The one-dimensional soft-Coulomb model of H₄

Four electrons on a continuous line repel by w(r) = 1/√(r² + 1), in atomic units. Fixed nuclei of charges 1, 1, 1 and 1 at x = −5.25, −1.25, 1.25 and 5.25 attract each with v(x) = −1/√((x + 5.25)² + 1) − 1/√((x + 1.25)² + 1) − 1/√((x − 1.25)² + 1) − 1/√((x − 5.25)² + 1). E is the lowest singlet, and E′ the lowest triplet. Nuclear repulsion is not included.

Bounds, including those on v and orbital energies, are rounded outwards (lower ones down, upper ones up). Gaps come from the printed numbers.

Cutting the line at ±14 with Neumann conditions can only lower E, and v ≥ −0.310 outside. With one, two, three or four electrons out there, their repulsion dropped and the rest bounded as below, the energy is at least −3.478 − 0.310 = −3.788, −2.659 − 2 × 0.310 = −3.279, −1.579 − 3 × 0.310 = −2.509 or −4 × 0.310 = −1.240. So a lower bound for |x| < 14 holds on the whole line, up to −3.788.

At the nuclei, v(1.25) = −1/√43.25 − 1/√7.25 − 1 − 1/√17 = −1.766 and v(5.25) = −1/√111.25 − 1/√43.25 − 1/√17 − 1 = −1.489. Inside the cuts, orbitals 1 to 5 have energies of at least −1.579, −1.321, −1.201, −1.120, −0.854. Dropping w gives E ≥ −2 × 1.579 − 2 × 1.321 = −5.800.

A preliminary trial state gives E ≤ −3.99. Bazley's inequality w ≥ P[P(w + c)⁻¹P]⁻¹P − c holds for any projection P and shift c > 0. If P keeps the orbital products with energy under the cutoff −3.99 + 6c, all others stay at or above −3.99, and a finite matrix gives the bound. Projected singly, the pairs in the orbitals (1,1,2,2), even or odd under exchange, would trade means for harmonic means:
pair | number | ⟨w⟩ | 1/⟨1/(w + 0.05)⟩ − 0.05
(1,1) even | 1 | 0.625 | 0.525
(1,2) odd | 3 | 0.441 − 0.113 ≈ 0.328 | 0.281
(1,2) even | 1 | 0.441 + 0.113 ≈ 0.554 | 0.423
(2,2) even | 1 | 0.417 | 0.286
First order is about −5.800 + 0.625 + 3 × 0.328 + 0.554 + 0.417 ≈ −3.220. The cutoff −3.69 keeps 375 singlets and gives −4.010. The best trial state's main configurations in the first eight orbitals have these uncertified weights.
orbitals | energy | in that matrix's lowest state | in the best trial state
(1,1,3,3) | −2 × 1.579 − 2 × 1.201 = −5.560 | 0.3159 | 0.3111
(1,1,2,4) | −2 × 1.579 − 1.321 − 1.120 = −5.599 | 0.2384 | 0.2356
(1,1,4,4) | −2 × 1.579 − 2 × 1.120 = −5.398 | 0.1544 | 0.1527
(1,1,2,2) | −2 × 1.579 − 2 × 1.321 = −5.800 | 0.0855 | 0.0848
(1,1,3,5) | −2 × 1.579 − 1.201 − 0.854 = −5.213 | 0.0736 | 0.0736
(2,2,4,4) | −2 × 1.321 − 2 × 1.120 = −4.882 | 0.0238 | 0.0258
(1,2,2,3) | −1.579 − 2 × 1.321 − 1.201 = −5.422 | 0.0145 | 0.0159
all others | – | 0.0939 | 0.1005

Rayleigh–Ritz with walls at ±14 gives upper bounds, and gaps are relative to w's effect, 1.80.
c | cutoff | Neumann states | lower | upper | gap | time
0.05 | −3.69 | 375 | −4.0091 | −4.0040 | 0.28% | 0.14 s
0.2 | −2.79 | 1308 | −4.0066 | −4.0050 | 0.089% | 0.98 s
So −4.0066 ≤ E ≤ −4.0050. Removing electrons in turn (the least spin is lowest, by Lieb–Mattis) leaves H₄⁺ in [−3.47732, −3.47700], costing 0.52768 to 0.52960, then H₄²⁺ in [−2.65845, −2.65844], costing 0.81855 to 0.81888, then H₄³⁺ in [−1.57850, −1.57849], costing 1.07994 to 1.07996.

The same method encloses the other state.
state | bound without w (inside the cuts) | main orbitals and weight | lower | upper | minus E
lowest triplet | −5.680 | (1,1,3,4), 47% | −4.0050 | −4.0027 | [0.0000, 0.0039]

Moving the four nuclei gives:
spacings | nuclear repulsion | that plus E | E′ − E (≥ 0 by Lieb–Mattis)
3, 1.5, 3 | w(1.5) + 2w(3) + 2w(4.5) + w(7.5) = 1.7532 | [−2.7929, −2.7886] | [0.0113, 0.0227]
3.5, 2, 3.5 | w(2) + 2w(3.5) + 2w(5.5) + w(9) = 1.4649 | [−2.7825, −2.7776] | [0.0012, 0.0111]
4, 2.5, 4 | w(2.5) + 2w(4) + 2w(6.5) + w(10.5) = 1.25539 | [−2.7513, −2.7496] | [0, 0.0039]
4.5, 3, 4.5 | w(3) + 2w(4.5) + 2w(7.5) + w(12) = 1.0975 | [−2.7225, −2.7205] | [0, 0.0031]
5.5, 4, 5.5 | w(4) + 2w(5.5) + 2w(9.5) + w(15) = 0.8762 | [−2.68799, −2.68711] | [0, 0.00099]
The total rises at each step outwards.